Bounds on the charge dispersion of a superconducting island with Josephson energy −20 cos φ + 4 cos 2φ − 2 cos 4φ

A superconducting island has H = 4(n − g)² + V in units of its charging energy e²/2C, with V = −20 cos φ + 4 cos 2φ − 2 cos 4φ. The phase φ has period 2π, and n = −i d/dφ counts Cooper pairs, with no cut-off. The offset charge is g. V has a local minimum of −18.0 at φ = 0; a local maximum of 22.0 at φ = π. Bound the charge dispersion, Δ, which is the ground energy at g = ½ minus that at g = 0.

Bounds, including derived ones, are rounded outwards (lower ones down, upper ones up). Percentages and the relative width of Δ's interval come from the printed numbers, and keep two significant digits.

Gauging g away makes ψ periodic at g = 0 and antiperiodic at g = ½. Let E₀ be the lowest periodic level, and E₊ and E₋ the lowest even and odd antiperiodic ones, so that Δ = min(E₊, E₋) − E₀. In z = cos φ, V = −16z⁴ + 24z² − 20z − 6. Each of these states has the sign of a known function G, so μₜ = ∫zᵗ Gψ dφ are moments of a positive measure (Handy and Bessis). Write (H − E)Gh = GR, with primes for d/dz. Then ∫GRψ = 0 for h = zᵗ is their recursion, and their Hankel minors are nonnegative.
For E₀, with G = 1 and μ₀ = 1:
  R = (4z² − 4)h″ + 4zh′ + (−16z⁴ + 24z² − 20z − 6 − E)h
  −16μₜ₊₄ + 24μₜ₊₂ − 20μₜ₊₁ + [2(2t² − 3) − E]μₜ − 4t(t − 1)μₜ₋₂ = 0
  μ₄ = (−6 − E − 20μ₁ + 24μ₂)/16
  μ₅ = (−2μ₁ − Eμ₁ − 20μ₂ + 24μ₃)/16
  μ₆ = (−34 − 3E − 60μ₁ + 92μ₂ − 2Eμ₂ − 40μ₃)/32
  μ₂μ₄ − μ₃² = (−6μ₂ − Eμ₂ − 20μ₁μ₂ + 24μ₂² − 16μ₃²)/16 ≥ 0
For E₊, with G = cos(φ/2) and μ₀ = 1:
  R = (4z² − 4)h″ + (8z − 4)h′ + (−16z⁴ + 24z² − 20z − 5 − E)h
  −16μₜ₊₄ + 24μₜ₊₂ − 20μₜ₊₁ + [(4t² + 4t − 5) − E]μₜ − 4tμₜ₋₁ − 4t(t − 1)μₜ₋₂ = 0
  μ₄ = (−5 − E − 20μ₁ + 24μ₂)/16
  μ₅ = (−4 + 3μ₁ − Eμ₁ − 20μ₂ + 24μ₃)/16
  μ₆ = (−31 − 3E − 76μ₁ + 110μ₂ − 2Eμ₂ − 40μ₃)/32
  μ₂μ₄ − μ₃² = (−5μ₂ − Eμ₂ − 20μ₁μ₂ + 24μ₂² − 16μ₃²)/16 ≥ 0
For E₋, with G = sin(φ/2) and μ₀ = 1:
  R = (4z² − 4)h″ + (8z + 4)h′ + (−16z⁴ + 24z² − 20z − 5 − E)h
  −16μₜ₊₄ + 24μₜ₊₂ − 20μₜ₊₁ + [(4t² + 4t − 5) − E]μₜ + 4tμₜ₋₁ − 4t(t − 1)μₜ₋₂ = 0
  μ₄ = (−5 − E − 20μ₁ + 24μ₂)/16
  μ₅ = (4 + 3μ₁ − Eμ₁ − 20μ₂ + 24μ₃)/16
  μ₆ = (−31 − 3E − 44μ₁ + 110μ₂ − 2Eμ₂ − 40μ₃)/32
  μ₂μ₄ − μ₃² = (−5μ₂ − Eμ₂ − 20μ₁μ₂ + 24μ₂² − 16μ₃²)/16 ≥ 0

An h with R > 0 contradicts this, and so excludes E. For G = 1 and E = −11.2,
  h = −z⁴ − z³ − 2z² − 5z − 2.2
  h′ = −4z³ − 3z² − 4z − 5
  h″ = −12z² − 6z − 4
  R = 16z⁸ + 16z⁷ + 8z⁶ + 76z⁵ − 62z⁴ − 121.2z³ + 52.8z² + 22z + 4.56
R is positive for −1 < z < 1, with minimum 0.84 at z ≈ 0.850. Here h changes sign at z ≈ −0.543. Kept only where h < 0, so that hR < 0, the test function is a trial state of energy below E, so E₀ < −11.2.
For G = cos(φ/2) and E = −14,
  h = z² + 2z + 2
  h′ = 2z + 2
  h″ = 2
  R = −16z⁶ − 32z⁵ − 8z⁴ + 28z³ + 41z² − 14z + 2
R is positive for −1 < z < 1, with minimum 0.91 at z ≈ 0.150. As h > 0 too, the local energy E + R/h exceeds E, and E₊ > −14 (Barta).
The table has the best bounds found as more moments are used, each with an exactly checked h. Diagonalization guides the search for E.

moments up to | E₀ | E₊ | E₋ | Δ | seconds
z⁴ | [−18.1, 22.1] | [−17.1, 23.1] | [−17.1, 23.2] | ≤ 41.2 | 0.1
z⁶ | [−14.1, −10.2] | [−13.8, −10.4] | [−5.4, −2.0] | ≤ 3.7 | 0.1
z⁸ | [−12.8, −11.5] | [−12.46, −11.77] | [−4.3, −2.2] | ≤ 1.03 | 0.1
z¹⁰ | [−12.223, −12.164] | [−12.211, −12.172] | [−3.133, −3.114] | ≤ 0.051 | 0.1
z¹² | [−12.1982, −12.1887] | [−12.1945, −12.1901] | [−3.131, −3.115] | ≤ 0.0081 | 0.2
z¹⁶ | [−12.193498, −12.193471] | [−12.192505, −12.192493] | [−3.122200, −3.122161] | [0.000966, 0.001005] | 0.3
z²⁰ | [−12.193484659, −12.193484621] | [−12.192498926, −12.192498910] | [−3.122178802, −3.122178752] | [0.000985695, 0.000985749] | 0.5

The last interval for Δ has a width of 5.5×10⁻⁵ times its midpoint. At g = ½ the ground state is even about φ = 0 in this gauge, and the first excitation energy lies in [9.070320108, 9.070320174].

The same method gives Δ as the capacitance is scaled, with V and the unit of energy kept. The factor 3 was not tried, as diagonalization gives too small a Δ there. The semiclassical estimate is 2ω exp(−S)/√(eπ), where ω is a well's harmonic quantum and S the action under the barrier at ω/2 above the minimum.

factor | Δ | ω | S | estimate | against the nearer bound
0.5 | [0.030852, 0.030864] | 24.00 | 4.573 | 0.170 | 450% above
1 | [0.000985695, 0.000985749] | 16.97 | 7.478 | 0.00657 | 570% above
2 | [0.00000790551, 0.00000790630] | 12.00 | 12.228 | 4.02×10⁻⁵ | 410% above